A ring of 25 squares around 2/5 of a flux quantum

· · A · · · ·
· B C D E F G
H I ○ ○ J K L
M N O P Q · ·
R S T U V · ·
· W X Y · · ·

A flux f = 2/5 threads the hole ○, and the lettered unit squares are field-free, with Neumann walls. Bound the lowest eigenvalue λ₁ of the continuum magnetic Laplacian.

Bounds, including those on the difference between two levels, are rounded outwards (lower ones down, upper ones up). Gaps and that difference come from the printed bounds.

For an upper bound, let ψ have constant modulus, and let its phase change only across the strips from the hole to the outside: D of length 1; AC and HI of length 2; JKL, OTX and PUY of length 3. They add like resistors, to Σ1/length = 3, so λ₁ ≤ (4π/5)²/(25×3) ≤ 0.0843.

From below, split ψ into its means on the squares and a remainder, which costs at least π². That gives 1/λ₁ ≤ 1/a + 1/π², where a is the lowest level of the squares' graph Laplacian, with the phase 4π/5 on NO, ST and WX. Less 0.0274, that matrix has these Gaussian pivots:

square | neighbours | diagonal | pivot
A | C | 0.9726 | 0.973
B | C I | 1.9726 | 1.973
C | A B D | 2.9726 | 1.437
D | C E | 1.9726 | 1.277
E | D F J | 2.9726 | 2.189
F | E G K | 2.9726 | 2.516
G | F L | 1.9726 | 1.575
H | I M | 1.9726 | 1.973
I | B H N | 2.9726 | 1.640
J | E K Q | 2.9726 | 2.397
K | F J L | 2.9726 | 1.838
L | G K | 1.9726 | 0.391
M | H N R | 2.9726 | 2.302
N | I M O S | 3.9726 | 2.576
O | N P T | 2.9726 | 2.584
P | O Q U | 2.9726 | 2.586
Q | J P V | 2.9726 | 1.578
R | M S | 1.9726 | 1.385
S | N R T W | 3.9726 | 2.363
T | O S U X | 3.9726 | 2.839
U | P T V Y | 3.9726 | 2.966
V | Q U | 1.9726 | 0.794
W | S X | 1.9726 | 1.408
X | T W Y | 2.9726 | 1.385
Y | U X | 1.9726 | 0.00070

All 25 are positive, so a > 0.0274 and λ₁ ≥ 0.0273. On Crouzeix–Raviart triangles of diameter h:

h | edges | Liu's bound | linear Ritz | gap/Ritz | time
1 | 166 | 0.0300 | 0.0389 | 23% | 30 ms
1/2 | 632 | 0.0323 | 0.0360 | 10% | 50 ms
1/4 | 2464 | 0.0333 | 0.0349 | 4.6% | 70 ms
1/8 | 9728 | 0.03380 | 0.03437 | 1.7% | 0.4 s

Given Liu's bound on a higher level, Lehmann–Goerisch with quartic elements encloses two.

f | graph bound | given | λ₁ | λ₂ | strips' bound
1/12 | 0.00133 | λ₃ ≥ 0.3 | 0.001676 to 0.001677 | 0.1618 to 0.1620 | π²/2700 ≤ 0.00366
1/6 | 0.00533 | λ₃ ≥ 0.311 | 0.006634 to 0.006635 | 0.1476 to 0.1477 | π²/675 ≤ 0.0147
1/4 | 0.0116 | λ₃ ≥ 0.324 | 0.01462 to 0.01463 | 0.1290 to 0.1291 | π²/300 ≤ 0.0329
1/3 | 0.0200 | λ₃ ≥ 0.335 | 0.02505 to 0.02506 | 0.1095 to 0.1096 | 4π²/675 ≤ 0.0585
2/5 | 0.0273 | λ₃ ≥ 0.342 | 0.03408 to 0.03409 | 0.09545 to 0.09547 | 16π²/1875 ≤ 0.0843
5/12 | 0.0290 | λ₃ ≥ 0.343 | 0.03618 to 0.03619 | 0.09245 to 0.09246 | π²/108 ≤ 0.0914
1/2 | 0.0337 | λ₃ ≥ 0.346 | 0.04220 to 0.04221 | 0.08437 to 0.08438 | π²/75 ≤ 0.132

At f = 1/2 they avoid crossing by 0.0421 to 0.0422, and the lower quartic state has these probabilities, in percent and uncertified:

  ·   · 0.2   ·   ·   ·   ·
  · 1.4 0.3 0.3 1.6 2.6 3.0
4.0 3.2   ○   ○ 2.9 3.0 3.1
5.0 5.0 5.5 5.4 4.6   ·   ·
5.7 6.0 6.1 6.0 5.6   ·   ·
  · 6.5 6.5 6.5   ·   ·   ·